Testing a 2-RDM bound against second-order perturbation theory: 8 electrons in 6 orbitals of the molecule CN1CCO1 with its C4–O bond stretched to 2.00 Å

The molecule C₃H₇NO (SMILES CN1CCO1, with its heavy atoms numbered from the left), with its C4–O bond stretched from 1.43 to 2.00 Å. Bond lengths in Å: N–O 1.46. We keep 8 electrons in 6 localized RHF/6-31G orbitals, and freeze the other 32. Filled in the mean field: 1 = σ(N–O), 2 = s(O), 3 = σ(C4–O), 4 = p(O). Empty: 5 = σ*(C4–O), 6 = σ*(N–O).

H = Σ h_pq E_pq + ½ Σ (pq|rs)(E_pq E_rs − δ_qr E_ps), where E_pq = a_p†a_q + b_p†b_q, and a and b annihilate up and down electrons. Our bounds are for this finite model, defined by these rounded integrals, with h_pq = h_qp, (pq|rs) = (qp|rs) = (rs|pq) and all others zero. Repulsion integrals under 12 were replaced by their mean field. All energies are in millihartree.
h11 = −4609, h22 = −5311, h33 = −4336, h44 = −4840, h55 = −2934, h66 = −3792, h12 = −370, h13 = −234, h14 = −3, h15 = −68, h16 = 936, h23 = −241, h25 = 32, h26 = 51, h35 = 1113, h36 = 101, h56 = 32
(11|11) = 712, (11|22) = 549, (11|33) = 493, (11|44) = 573, (11|55) = 359, (11|66) = 678, (22|22) = 852, (22|33) = 587, (22|44) = 744, (22|55) = 403, (22|66) = 558, (33|33) = 620, (33|44) = 590, (33|55) = 482, (33|66) = 483, (44|44) = 779, (44|55) = 407, (44|66) = 564, (55|55) = 544, (55|66) = 352, (66|66) = 693
(12|12) = 47, (13|13) = 25, (14|14) = 33, (15|15) = 12, (16|16) = 208, (23|23) = 76, (24|24) = 136, (25|25) = 39, (26|26) = 63, (34|34) = 36, (35|35) = 157, (36|36) = 20, (45|45) = 13, (46|46) = 25
(11|12) = 56, (11|13) = 33, (11|16) = −22, (11|26) = −68, (11|35) = −135, (11|36) = −21, (22|15) = 29, (22|16) = −194, (22|23) = −26, (22|25) = 31, (22|26) = 44, (22|35) = −210, (22|56) = −25, (33|12) = 15, (33|13) = 26, (33|16) = −132, (33|23) = 57, (33|25) = −32, (33|35) = −124, (33|36) = −19, (44|12) = 31, (44|13) = 19, (44|15) = 13, (44|16) = −179, (44|23) = 20, (44|35) = −193, (44|36) = −13, (55|15) = −15, (55|16) = −69, (55|23) = 28, (55|25) = −29, (55|35) = 33, (66|12) = 34, (66|13) = 26, (66|26) = −53, (66|35) = −137, (66|36) = −17
(12|16) = −21, (12|23) = −16, (12|25) = 15, (12|26) = −50, (13|15) = −14, (13|23) = 14, (13|36) = −21, (13|56) = 13, (14|24) = 32, (14|46) = −26, (15|35) = −14, (15|36) = 12, (16|26) = −13, (16|35) = 76, (23|25) = −53, (23|26) = 14, (24|34) = 27, (24|46) = −21, (25|26) = −13, (34|45) = −20, (36|56) = −13

To see why a bound on the energy E of the lowest singlet is loose, we weaken the correlation. Let F = Σ ε_p n_p, where ε is the diagonal of the Fock matrix, and replace H by F + λ(H − F). Does the bound get the energy right to second order in λ, and which conditions make it do so? The variational 2-RDM (two-electron reduced density matrix) lower bound, or bootstrap, is a semidefinite program. Its unknowns are the one- and two-body moments (expectation values), and it minimizes ⟨H⟩ under conditions that the true state meets. The moments that it finds, the minimizer, need not be those of any state. They can be taken real, and averaged over spin rotations. We start with the sum rules ⟨N⟩ = 8, ⟨E_pq N⟩ = 8⟨E_pq⟩ and ⟨S²⟩ = 0, and with ⟨O†O⟩ ≥ 0 for every O that removes two electrons (the P condition), adds two (Q) or moves one (G). At each step we try further conditions, shortlist them by their results, and from that list keep the cheapest that gains at least nine tenths as much as the best, as λ → 0 when we aim at weak coupling and otherwise at λ = 1. But if we aim at weak coupling and some get the second order right, we keep the cheapest of those.

For orbital 1, say, α1 = a1†a1, β1 = b1†b1, α1′ = 1 − α1, n1 = E11, m1 = 2 − n1, and d1 projects on double occupation. A configuration lists the number of electrons in each orbital. The upper bound comes from a trial state, here the lowest singlet eigenvector, at −21867.938. Its main configurations, with their weights rounded down, are 222200 91.4%, 220220 4.1%, 022202 1.5%, 221210 1.2%, 121211 0.63%, 121220 0.19%. Numbers are computed in floating point unless they are called proved. Proved bounds are rounded outwards. Unproved energies and gains can be off by 1 in their last digit, as we round them so that they add up. Working uses the printed numbers, an expectation value given without working uses the unrounded moments, and a 0 may be a small number rounded.

The ε_p = h_pp + Σ_i [2(pp|ii) − (pi|pi)], summed over filled i, are −772, −958, −513, −452, 147 and 458. The mean-field determinant has ⟨H⟩ = −21791.
Second-order perturbation theory lowers the energy by λ² times the sum over excitations of a squared matrix element divided by the rise in F. That is 157²/1320 ≈ 18.67 for 33→55, 208²/2460 ≈ 17.59 for 11→66, 4(12² − 12·76 + 76²)/1890 ≈ 10.60 for 13→56, 63²/2832 ≈ 1.40 for 22→66, 39²/2210 ≈ 0.69 for 22→55, 25²/1820 ≈ 0.34 for 44→66, 2·14²/1579 ≈ 0.25 for 13→55, 20²/1942 ≈ 0.21 for 33→66 and 0.49 for the rest, which add up to 50.24.

At λ = 1, ½ and ¼, the lowest singlet's energy less the determinant's, divided by λ², is −76.938, −58.634 and −53.756. The gaps that P, Q and G leave, divided by λ², are 3.335, 1.494 and 1.083. Their limit as λ → 0 comes from another semidefinite program, for the first- and second-order changes in the moments, and is 0.905. It isn't zero, so P, Q and G get even the second-order energy wrong.

Step 1. We aim at weak coupling, and look at λ = ¼, with the lowest eigenvector there as the trial state. We show a few of the moments, rounded, in units of 10⁻⁶. We mostly pick ones that differ a lot from the trial state's, or that a test below depends on.
moment | meaning | trial state | minimizer
d6 | σ*(N–O) doubly occupied | 591 | 633
n6 | electrons in σ*(N–O) | 1546 | 1562
m3n6 | holes in σ(C4–O) times electrons in σ*(N–O) | 394 | 912
n5n6 | electrons in σ*(C4–O) times electrons in σ*(N–O) | 368 | 953
E53² | a pair from σ(C4–O) to σ*(C4–O) | −64484 | −65667
E61² | a pair from σ(N–O) to σ*(N–O) | −45983 | −47061
E63E15 | electrons from σ(C4–O) to σ*(N–O) and from σ*(C4–O) to σ(N–O) | −55 | −284
Against the trial state, the minimizer changes the terms of H that move no electrons by +0.077. Among the others, it saves most on moving a pair from σ(N–O) to σ*(N–O) (−0.056), then a pair from σ(C4–O) to σ*(C4–O) (−0.046).
With K = n5 + n6 electrons excited, ⟨K(K − 1)⟩/⟨K⟩ would be 1 for double excitations alone. It is 1.00 in the trial state and 1.29 in the minimizer, whose excitations come in larger bunches.

To leading order, a double excitation's probability is the square of its amplitude, the moment that moves two electrons from given filled to given empty spin orbitals. So the sum of those squares, divided by half the number of excited electrons, should be at most 1 to that order. It is 0.995 in the trial state and 1.018 in the minimizer, which gets more amplitude than it pays for in excited electrons.

To find the numbered tests, we scan thousands of simple inequalities at the minimizer, and pick a few that it breaks, favouring short ones with a large estimated gain.

(1) X = α1′ + β6 − α6 takes integer values, so X(X − 1) ≥ 0.
⟨½X(X − 1)⟩ = ⟨α6 − α1′α6 + α1′β6 − α6β6⟩ = 781 − 736 + 576 − 633 = −12, which is impossible. The trial state gives 10. Mixing in 12/22 ≈ 55% of the trial state would repair it, so alone it can close at most that much of the gap.

Erdahl's T2 condition is ⟨O†O + OO†⟩ ≥ 0 for any sum O of products of a creator followed by two annihilators. The three-body terms cancel.
(2) This tests the amplitude for moving two electrons from σ(N–O) and σ*(C4–O) to σ(C4–O) and σ*(N–O) with the T2 operators u = b6†a1a6, v = b6†a3a5 and w = b5†a3a6, writing (u,v) for ⟨u†v + vu†⟩.
(u,u) = ⟨α1α6β6′ + α1′α6′β6⟩ = ⟨α6 − α1′α6 + α1′β6 − α6β6⟩ = 781 − 736 + 576 − 633 = −12, which is already impossible
(v,v) = ⟨α3α5β6′ + α3′α5′β6⟩ = ⟨α5 − α3′α5 + α3′β6 − α5β6⟩ = 1322 − 1276 + 258 − 264 = 40
(w,w) = ⟨α3β5′α6 + α3′β5α6′⟩ = ⟨α6 + α3′β5 − α3′α6 − β5α6⟩ = 781 + 1110 − 197 − 264 = 1430
(u,v) = ⟨a1†a6†a5a3⟩ = −1
(u,w) = ⟨−a3†b6†b5a1⟩ = 203
(v,w) = ⟨−a6†b6†b5a5⟩ = −204
For O = 7u − 3v − w, (O,O) = 49(−12) + 9(40) + 1430 − 42(−1) − 14(203) + 6(−204) = −2822, which is impossible. The trial state gives 416.

T1 is like T2, but for products of three annihilators. T2′ extends T2 by letting each of its two squares add its own single annihilators, on any of the same orbitals, to O. Braces limit O to some orbitals. Three sets in braces give the orbitals for each of O's three factors. Doublet or quartet limits O to that spin.
A condition's cost is its number of Lagrange multipliers: one for an equation or inequality, and r(r + 1)/2 for each spin block with r rows, which makes 2034 for P, Q and G.
Several candidates are chosen in advance, with each factor on all the filled or all the empty orbitals. They include two blocks of T2′ that we already expect, together, to get the second order right. To search for good orbitals for another condition, we estimate the gains of many choices at the λ that we look at, solve with up to three of the most promising, and list the best at that λ. Other candidates may just take the orbitals of a numbered test. In all we solve with 21 conditions, and list 13.
condition | cost | gap/λ² at 1 | at ½ | at ¼ | as λ → 0
(1) alone | 1 | 3.335 | 1.474 | 1.032 | 0.848
(2) alone | 1 | 3.011 | 0.813 | 0.429 | 0.347
T2 on {1,2,3,4}†{5,6}{5,6} | 146 | 3.335 | 1.494 | 1.083 | 0.905
quartet T1 | 210 | 3.335 | 1.494 | 1.083 | 0.905
T2′ on {1,2,3,4}†{5,6}{5,6} | 416 | 2.868 | 1.100 | 0.612 | 0.354
T1 on {1,2,3,4}{1,2,3,4}{5,6} | 606 | 2.736 | 1.064 | 0.784 | 0.727
T1 on {1,2,3,5,6} | 875 | 1.603 | 0.521 | 0.403 | 0.408
T2′ on {1,3,5,6}†{1,3}{5,6} | 956 | 1.997 | 0.419 | 0.155 | 0.111
T2′ on {5,6}†{1,2,3,4}{1,2,3,4} | 1068 | 2.793 | 0.859 | 0.367 | 0.127
T2 on {3,5,6}†{1,3,5}{1,3,6} | 1074 | 1.903 | 0.355 | 0.121 | 0.084
doublet T2 on {1,3,5,6}†{5,6}{1,3,5,6} | 1176 | 1.799 | 0.395 | 0.186 | 0.140
T2′ on {1,2,3,4}†{5,6}{5,6} plus T2′ on {5,6}†{1,2,3,4}{1,2,3,4} | 1484 | 2.690 | 0.830 | 0.335 | 0.000
T2 on {1,2,3,4}†{1,2,3,4}{5,6} | 2608 | 2.502 | 0.739 | 0.374 | 0.197
The cheapest that gets the second order right, to these digits, is T2′ on {1,2,3,4}†{5,6}{5,6} plus T2′ on {5,6}†{1,2,3,4}{1,2,3,4}. We keep T2′ on {1,2,3,4}†{5,6}{5,6} plus T2′ on {5,6}†{1,2,3,4}{1,2,3,4}.

Step 2. We aim at full strength, and look at λ = 1. The unit is now 10⁻⁴.
moment | meaning | trial state | minimizer
d6 | σ*(N–O) doubly occupied | 198 | 210
m3n6 | holes in σ(C4–O) times electrons in σ*(N–O) | 124 | 234
n5n6 | electrons in σ*(C4–O) times electrons in σ*(N–O) | 121 | 268
E31E65 | electrons from σ(N–O) to σ(C4–O) and from σ*(C4–O) to σ*(N–O) | −451 | −550
E61E53 | electrons from σ(N–O) to σ*(N–O) and from σ(C4–O) to σ*(C4–O) | −1335 | −1547
Against the trial state, the minimizer changes the terms of H that move no electrons by +5.87. Among the others, it saves most on moving two electrons from σ(N–O) and σ(C4–O) to σ*(C4–O) and σ*(N–O) (−3.28), then an electron from σ(N–O) to σ*(N–O) (−1.38), then an electron from σ(C4–O) to σ*(C4–O) (−1.33).
⟨K(K − 1)⟩/⟨K⟩ is 1.15, against 0.98 in the trial state.

(3) This tests the amplitude for moving two electrons from σ(N–O) and σ*(C4–O) to σ(C4–O) and σ*(N–O) with the T2 operators u = b6†a1a6, v = b2†a1a6 and w = b5†a3a6.
(u,u) = ⟨α1α6β6′ + α1′α6′β6⟩ = ⟨α6 − α1′α6 + α1′β6 − α6β6⟩ = 251 − 224 + 195 − 210 = 12
(v,v) = ⟨α1β2′α6 + α1′β2α6′⟩ = ⟨α1′ − α1′β2′ − α1′α6 + β2′α6⟩ = 237 − 14 − 224 + 24 = 23
(w,w) = ⟨α3β5′α6 + α3′β5α6′⟩ = ⟨α6 + α3′β5 − α3′α6 − β5α6⟩ = 251 + 470 − 50 − 82 = 589
(u,v) = ⟨b6†b2α1′ − b6†b2α6⟩ = −7 − 3 = −10
(u,w) = ⟨−a3†b6†b5a1⟩ = 95
(v,w) = ⟨−a1†b5†b2a3⟩ = 2
For O = 6u + 2v − w, (O,O) = 36(12) + 4(23) + 589 + 24(−10) − 12(95) − 4(2) = −275, which is impossible. The trial state gives 163. So alone it can close at most 275/438 ≈ 63% of the gap.

We solve with 8 conditions, and list 6.
condition | cost | gap/λ² at 1 | at ½ | at ¼ | as λ → 0
(3) alone | 1 | 2.612 | 0.819 | 0.335 | 0.000
T1 on {1,2,3,4}{1,2,3,4}{5,6} | 606 | 2.400 | 0.673 | 0.275 | 0.000
T1 on {1,2,3,5,6} | 875 | 1.411 | 0.364 | 0.160 | 0.000
quartet T2 on {1,2,3,5,6} | 1275 | 0.731 | 0.109 | 0.025 | 0.000
T2 on {1,3,5,6} | 2380 | 1.406 | 0.263 | 0.068 | 0.000
T2 on {1,2,3,4}†{1,2,3,4}{5,6} | 2608 | 2.299 | 0.568 | 0.204 | 0.000
We keep quartet T2 on {1,2,3,5,6}.

Step 3. We aim at full strength, and look at λ = 1.
moment | meaning | trial state | minimizer
m4 | holes in p(O) | 6 | 13
n5 | electrons in σ*(C4–O) | 1134 | 1156
m4n5 | holes in p(O) times electrons in σ*(C4–O) | 3 | 19
E53 | an electron from σ(C4–O) to σ*(C4–O) | 1160 | 1161
E61E53 | electrons from σ(N–O) to σ*(N–O) and from σ(C4–O) to σ*(C4–O) | −1335 | −1440
Against the trial state, the minimizer changes the terms of H that move no electrons by +2.21. Among the others, it saves most on moving two electrons from σ(N–O) and σ(C4–O) to σ*(C4–O) and σ*(N–O) (−1.53), then an electron from σ(C4–O) to σ*(C4–O) (−0.53).

We can ask that a few orbitals have a positive reduced density matrix, with only the electron numbers and spins that the other orbitals can complete. Its higher moments are new unknowns, shared with any other condition on those orbitals.
We solve with 6 conditions, and list 5.
condition | cost | gap/λ² at 1 | at ½ | at ¼ | as λ → 0
T1 on {1,2,3,4}{5,6}{5,6} | 146 | 0.731 | 0.109 | 0.025 | 0.000
density matrix of {1,3,5,6} | 507 | 0.327 | 0.035 | 0.010 | 0.000
T2 on {5,6}†{1,2,3,4}{5,6} | 664 | 0.731 | 0.109 | 0.025 | 0.000
doublet T2 on {3,4,5,6}†{1,5,6}{1,3,4,5,6} | 3570 | 0.731 | 0.109 | 0.025 | 0.000
T2 on {1,4,5,6}†{1,4,5}{1,3,5,6} | 3906 | 0.731 | 0.105 | 0.024 | 0.000
We keep the density matrix of {1,3,5,6}.

In one more step we find no promising test that differs much from the earlier ones. We solve with 6 conditions, but the one that we would keep narrows the gap at λ = 1 by only 2%. We stop without it.

At λ = 1 the gap is now 0.327, and the error in the second-order energy has gone from 0.905 to 0.000. Leaving out each addition in turn would lose 0.003, 0.406 and 0.404 at λ = 1. For comparison, P, Q and G would leave 1.002 with all of T1 at a cost of 2695, or 0.128 with all of T2′ at a cost of 30201.

For the conditions that we kept, the Lagrange multipliers write H as a constant plus terms with nonnegative expectation values (a sum-of-squares certificate, too long to print). Rounding them and the trial state, checking in exact arithmetic and rounding the result outwards proves −21868.265 ≤ E ≤ −21867.937.
Evaluating the certificate in the trial state shows where the remaining gap is, rounded so as to add up: 0.087 in P, 0.042 in Q, 0.072 in G, 0.016 in T2′ on {1,2,3,4}†{5,6}{5,6} plus T2′ on {5,6}†{1,2,3,4}{1,2,3,4}, 0.052 in quartet T2 on {1,2,3,5,6} and 0.058 in the density matrix of {1,3,5,6}.